The Neumann gap of a polyomino of 16 squares

· · · · · A · · ·
· · · B · C · D ·
E F G H I J K L M
N O · · P · · · ·

With ∂ψ/∂n = 0 on the boundary of these 16 unit squares, the continuum −∇² has λ₁ = 0. Bound λ₂. Where does the comparison with a graph lose?

Bounds are rounded outwards (lower ones down, upper ones up). Widths come from the printed bounds.

Let m be the mean of ψ on a square. Over adjacent pairs, Σ(m − m′)² ≤ ∫|∇ψ|², and the variance within the squares is at most ∫|∇ψ|²/π². Adding the variances between and within them gives 1/λ₂ ≤ 1/a + 1/π², where a is the gap of the squares' graph Laplacian.

Dropping NO leaves a tree. Join every pair of squares by its path. By Cauchy–Schwarz, 16/a is at most the largest total length of the paths through one link.

link | smaller side | sizes | each side's summed distances to it | total length
HI | BEFGHNO | 7, 9 | 14, 20 | 7×9 + 9×14 + 7×20 = 329
IJ | ACDJKLM | 7, 9 | 12, 22 | 7×9 + 9×12 + 7×22 = 325
GH | EFGNO | 5, 11 | 8, 30 | 5×11 + 11×8 + 5×30 = 293
FG | EFNO | 4, 12 | 4, 41 | 4×12 + 12×4 + 4×41 = 260
JK | DKLM | 4, 12 | 5, 34 | 4×12 + 12×5 + 4×34 = 244
KL | DLM | 3, 13 | 2, 46 | 3×13 + 13×2 + 3×46 = 203
EF | EN | 2, 14 | 1, 54 | 2×14 + 14×1 + 2×54 = 150
CJ | AC | 2, 14 | 1, 40 | 2×14 + 14×1 + 2×40 = 122
EN | N | 1, 15 | 0, 68 | 15 + 68 = 83
DL | D | 1, 15 | 0, 60 | 15 + 60 = 75
LM | M | 1, 15 | 0, 60 | 15 + 60 = 75
FO | O | 1, 15 | 0, 56 | 15 + 56 = 71
AC | A | 1, 15 | 0, 54 | 15 + 54 = 69
BH | B | 1, 15 | 0, 42 | 15 + 42 = 57
IP | P | 1, 15 | 0, 40 | 15 + 40 = 55

So a ≥ 16/329 and λ₂ ≥ 0.0483. The full Laplacian has the diagonal (1, 1, 2, 1, 2, 3, 2, 3, 3, 3, 2, 3, 1, 2, 2, 1). With 0.0714 taken off it, the pivots are 0.929, 0.929, 0.852, 0.929, 1.93, 2.41, 1.51, 1.19, 2.09, 1.28, 1.14, 0.978, −0.094, 1.26, 0.010, 0.082. Only M's is negative, so a > 0.0714 and λ₂ ≥ 0.0708. From above, try a bilinear ψ with these corner values:

  ·   ·   ·   ·   · −11 −11   ·   ·   ·
  ·   ·   ·   6   7 −11 −10 −20 −20   ·
 22  21  16   9   4  −7 −11 −18 −20 −21
 22  21  18  10   1  −4 −12 −17 −20 −21
 22  21  21   ·  −2  −1   ·   ·   ·   ·

Summed from A to P, ∫|∇ψ|² = (4 + 60 + 52 + 16 + 6 + 106 + 352 + 316 + 420 + 238 + 220 + 40 + 6 + 6 + 36 + 60)/6 = 323, ∫ψ² = (4162 + 1542 + 3442 + 13696 + 16644 + 13048 + 6496 + 1450 + 282 + 2716 + 7678 + 12676 + 15132 + 16644 + 14778 + 102)/36 = 10874/3 and ∫ψ = 11/4. Without its mean, ψ gives λ₂ ≤ 0.0892. On triangles of diameter h, Crouzeix–Raviart elements with Liu's correction, and conforming linear ones, give these lower and upper bounds:

h | edges | lower | upper | width/upper | time
1 | 112 | 0.0730 | 0.0920 | 21% | 10 ms
1/2 | 416 | 0.0784 | 0.0863 | 9.2% | 20 ms
1/4 | 1600 | 0.0808 | 0.0840 | 3.8% | 40 ms
1/8 | 6272 | 0.0817 | 0.0831 | 1.7% | 0.3 s (also bounding λ₃ to λ₆)

Test each step on an accurate normalized trial state, of energy 0.08241 (uncertified). Its Σ(m − m′)² is 0.07151, which is 87% of that energy. Its means carry 99.38% of the norm, and their Rayleigh quotient on the graph is 0.0720, against a ≈ 0.0715. The largest jumps in m are 0.12 at HI, 0.12 at GH, 0.12 at IJ and 0.098 at FG.